Ising triangular-lattice fragment of five spins with a mode that stretches one bond and shortens another

With Pauli matrices X, Y, Z, and no cut-off on the quanta, whose energy is the unit,
H = h + a†a + gV(a + a†), g = 0.6,
h = 0.5(X₁ + X₂ + X₃ + X₄ + X₅) + Z₁Z₂ + Z₁Z₃ + Z₂Z₃ + Z₃Z₄ + Z₃Z₅ + Z₄Z₅,
V = Z₁Z₂ − Z₂Z₃.
Enclose the lowest energy E.

Bounds are rounded outwards (lower ones down, upper ones up). Gaps come from the printed numbers.

h has the lowest level −3.8117. With |A|² = A†A, dropping |a + gV|² leaves h − 0.36V² ≥ −4.977, where
V² = 2 − 2Z₁Z₃.
The bound ignores the commutators
C = [h, V] = −i(Y₁Z₂ + Z₁Y₂ − Y₂Z₃ − Z₂Y₃),
D = [V, C] = −2(X₁ + X₃) − 4X₂ + 4Z₁X₂Z₃,
C†C = 4 + 2(X₁X₂ − Y₁Y₃ − Z₁Z₃ + X₂X₃).

Eigenstates have ⟨[H, Va]⟩ = ⟨(C − V)a − gV²⟩ = 0. Adding cg times this and its adjoint turns the square into |a + g(1 − c)V − gcC|², and leaves h − g²[(1 + c²)V² − c(1 − c)D + c²C†C]. Its lowest level, a lower bound on E for any c, is at least −4.636 at c = 0.15, −4.591 at 0.2, −4.582 at 0.25, −4.685 at 0.3 and −5.055 at 0.4 (near the best of eleven values tried, 10 ms in all). For c = 0.25 the operator is
h − 0.3825V² + 0.0675D − 0.0225C†C = −0.855 + 0.365(X₁ + X₃) + 0.23X₂ + 0.5(X₄ + X₅) − 0.045(X₁X₂ − Y₁Y₃ + X₂X₃) + Z₁Z₂ + Z₂Z₃ + Z₃Z₄ + Z₃Z₅ + Z₄Z₅ + 1.81Z₁Z₃ + 0.27Z₁X₂Z₃.

The adiabatic bound works with the coordinate q = (a + a†)/2 instead. The zero-point energy of an oscillator of frequency κ gives a†a ≥ (1 − κ²)q² − (1 − κ)/2, and what is left can be minimized at each q. The lowest level of h + 1.2qV is concave in q, so it lies above its chords, and its slope is at most 2.4 in size. At q = −1.4, −1.2, …, 1.4 it is at least −6.279, −5.823, −5.377, −4.946, −4.541, −4.186, −3.923, −3.812, −3.894, −4.15, −4.51, −4.921, −5.358, −5.809, −6.267. With κ = 0.2 the worst piece is −3.147 + 2.23q + 0.96q² − 0.4, at q ≈ −1.161, so E ≥ −4.843. A finer and wider grid gives −4.842 at κ = 0.2, and a coherent state at q = −1.1 gives E ≤ −4.388.

Ritz gives −4.173 with 1 quantum, −4.335 with 2, −4.458 with 4 and −4.477219 with 8. From below, E ≥ x if every 32×32 pivot Fₙ = h + n − x − (n + 1)g²VFₙ₊₁⁻¹V is positive, where a completed square shows Fₙ ≥ n/2 for large n. With that and Ritz at 20 quanta, E is in [−4.4772640, −4.4772639] (40 ms). Relative to the shift from h's level (≈ 0.666) the gaps are 75% (square), 16% (commutator) and 55% (adiabatic).

uncertified means | h | V² | D | C†C
lowest level at c = 0 | −3.68 | 3.60 | 9.22 | 6.40
at c = 0.25 | −3.67 | 3.59 | 8.88 | 6.41
Ritz state, with ⟨a†a⟩ ≈ 0.90 | −3.29 | 3.65 | 4.26 | 6.64

As g varies, with the lower bounds on the left:
g | square | commutator (c) | adiabatic (κ) | E | coherent state
0.15 | −3.873 | −3.851 (0.25) | −3.865 (0.92) | [−3.836, −3.835] | −3.811
0.3 | −4.068 | −3.976 (0.25) | −4.008 (0.65) | [−3.919, −3.918] | −3.812
0.45 | −4.428 | −4.210 (0.25) | −4.305 (0.35) | [−4.099, −4.098] | −3.909
0.6 | −4.977 | −4.582 (0.25) | −4.842 (0.2) | [−4.478, −4.477] | −4.388
0.9 | −6.669 | −6.226 (0.1) | −6.569 (0.1) | [−6.095, −6.094] | −6.086
1.2 | −9.131 | −8.652 (0.05) | −9.061 (0.05) | [−8.573, −8.572] | −8.570